Critical couplings of the finite-range well r²(1 − r)² in two dimensions, from Birman–Schwinger traces

In the continuum in two dimensions, H = −∇² − g v(r) (ħ = 1, mass ½), with v(r) = r²(1 − r)² for r < 1 and v = 0 beyond. Bound states with |m| = 1 appear at couplings g₁ < g₂ < …. Bound the first two from the sums Tₙ = Σⱼ gⱼ⁻ⁿ, then repeat for |m| = 2 and for |m| = 3.

Bounds are rounded outwards (lower ones down, upper ones up). Percentages come from the printed numbers.

At zero energy the radial function is r f, with f″ + 3f′/r = −g v f and f(0) = 1. It joins 1/r at r = 1 when the Jost function D(g) = f(1) + f′(1)/2 vanishes. In f = Σ(−g)ⁿfₙ, with f₀ = 1, the step from v fₙ to fₙ₊₁ turns r^p into r^(p+2)/((p + 2)(p + 4)). With D = Σ(−g)ⁿdₙ, so that dₙ₊₁ = ∫₀¹ r v fₙ dr/2:

v f₀ = r² − 2r³ + r⁴
f₁ = r⁴/24 − 2r⁵/35 + r⁶/48
d₁ = 1/8 − 1/5 + 1/12 = 1/120 ≈ 0.008333333
v f₁ = r⁶/24 − 59r⁷/420 + 99r⁸/560 − 83r⁹/840 + r¹⁰/48
f₂ = r⁸/1920 − 59r⁹/41580 + 33r¹⁰/22400 − 83r¹¹/120120 + r¹²/8064
d₂ = 1/384 − 59/7560 + 99/11200 − 83/18480 + 1/1152 = 53/3326400 ≈ 0.00001593314
d₃ = 3607/274450176000, d₄ ≈ 6.004710×10⁻¹², d₅ ≈ 1.739213×10⁻¹⁵

Decimals are shown rounded, and later steps use unrounded values. D is the determinant Π(1 − g/gⱼ) of a positive kernel, so T₁ = d₁, T₂ = d₁T₁ − 2d₂, and so on by Newton's identities:

T₂ = 1/14400 − 53/1663200 = 5/133056 ≈ 0.00003757816
T₃ = 1/3193344 − 53/399168000 + 3607/91483392000 = 2413/10978007040 ≈ 2.198031×10⁻⁷
T₄ ≈ 1.831693×10⁻⁹ − 5.987382×10⁻¹⁰ + 1.095220×10⁻¹⁰ − 2.401884×10⁻¹¹ ≈ 1.318458×10⁻⁹
T₅ ≈ 7.937525×10⁻¹²

Positivity means Tₙ^(−1/n) < g₁ < Tₙ₋₁/Tₙ. By Bonferroni's inequalities, the first zero of D cut off at order n is a lower bound for odd n and an upper one for even n. A validated node count gives 165.98743 < g₁ < 165.98744, and brackets give each printed bound's relative error, from the middle of that interval.

n | Tₙ^(−1/n) | Tₙ₋₁/Tₙ | zero at order n
1 | 120 (28%) | none | 120 (28%)
2 | 163.1 (1.7%) | 222 (34%) | 187 (13%)
3 | 165.69 (0.18%) | 171.0 (3.0%) | 164.9 (0.66%)
4 | 165.952 (0.021%) | 166.72 (0.44%) | 166.041 (0.032%)
5 | 165.9827 (0.0029%) | 166.11 (0.074%) | 165.9856 (0.0011%)

Four traces also define a 2×2 Ritz problem, (T₁ − gT₂)(T₃ − gT₄) = (T₂ − gT₃)², or g² − 2214.104g + 340616.7 = 0. Its roots G₁ ≈ 166.336 and G₂ ≈ 2047.8 give g₁ ≤ 166.34, 2.1 times closer than T₃/T₄, and g₂ ≤ 2048. Taking G₂⁻⁴ ≈ 5.69×10⁻¹⁴ out of T₄ raises that trace's bound from 165.9523 to g₁ ≥ 165.9541, which removes 5.1% of its error. Taking G₁⁻² ≈ 0.000036143 out of T₂ gives g₂ ≥ 834, which is 15% below the node count's g₂ ≈ 979.64.

For |m| = 2, the divisor is (p + 2)(p + 6) and D = f(1) + f′(1)/4:
v f₀ = r² − 2r³ + r⁴
f₁ = r⁴/32 − 2r⁵/45 + r⁶/60
d₁ = 1/16 − 1/10 + 1/24 = 1/240 ≈ 0.004166667
v f₁ = r⁶/32 − 77r⁷/720 + 197r⁸/1440 − 7r⁹/90 + r¹⁰/60
f₂ = r⁸/3072 − 77r⁹/84240 + 197r¹⁰/201600 − 7r¹¹/14850 + r¹²/11520
d₂ = 1/1024 − 77/25920 + 197/57600 − 7/3960 + 1/2880 = 127/22809600 ≈ 5.567831×10⁻⁶
d₃ ≈ 3.626445×10⁻⁹, d₄ ≈ 1.392164×10⁻¹²
T₂ = 1/57600 − 127/11404800 = 71/11404800 ≈ 6.225449×10⁻⁶
T₃ = 71/2737152000 − 127/5474304000 + 1397371/128442682368000 ≈ 1.361941×10⁻⁸
T₄ ≈ 5.674754×10⁻¹¹ − 3.466225×10⁻¹¹ + 1.511019×10⁻¹¹ − 5.568654×10⁻¹² ≈ 3.162683×10⁻¹¹
Then g² − 4121.024g + 1577789 = 0, so 421.70 ≤ g₁ ≤ 427.2 and, from T₂, 1159 ≤ g₂ ≤ 3694.

For |m| = 3, the divisor is (p + 2)(p + 8) and D = f(1) + f′(1)/6:
v f₀ = r² − 2r³ + r⁴
f₁ = r⁴/40 − 2r⁵/55 + r⁶/72
d₁ = 1/24 − 1/15 + 1/36 = 1/360 ≈ 0.002777778
v f₁ = r⁶/40 − 19r⁷/220 + 221r⁸/1980 − 127r⁹/1980 + r¹⁰/72
f₂ = r⁸/4480 − 19r⁹/29700 + 221r¹⁰/316800 − 127r¹¹/370260 + r¹²/15552
d₂ = 1/1920 − 19/11880 + 221/118800 − 127/130680 + 1/5184 = 89/31363200 ≈ 2.837721×10⁻⁶
d₃ ≈ 1.518069×10⁻⁹, d₄ ≈ 4.998061×10⁻¹³
T₂ = 1/129600 − 89/15681600 = 1/490050 ≈ 2.040608×10⁻⁶
T₃ = 1/176418000 − 89/11290752000 + 113593691/24942580895232000 ≈ 2.340006×10⁻⁹
T₄ ≈ 6.500017×10⁻¹² − 5.790676×10⁻¹² + 4.216859×10⁻¹² − 1.999225×10⁻¹² ≈ 2.926975×10⁻¹²
Then g² − 6748.949g + 4698356 = 0, so 764.5 ≤ g₁ ≤ 789 and, from T₂, 1523 ≤ g₂ ≤ 5961.

In these two cases node counts give g₁ ≈ 422.44 and 768.63, and g₂ ≈ 1467.9 and 2043.8, so g₂/g₁ goes from 5.90 to 3.47 and 2.66. Bargmann's 1/T₁ now falls short of g₁ by 43% and 53%, and T₂^(−1/2) by 5.1% and 8.9%. Since 789 < 834, the first |m| = 3 level binds before the second |m| = 1 level.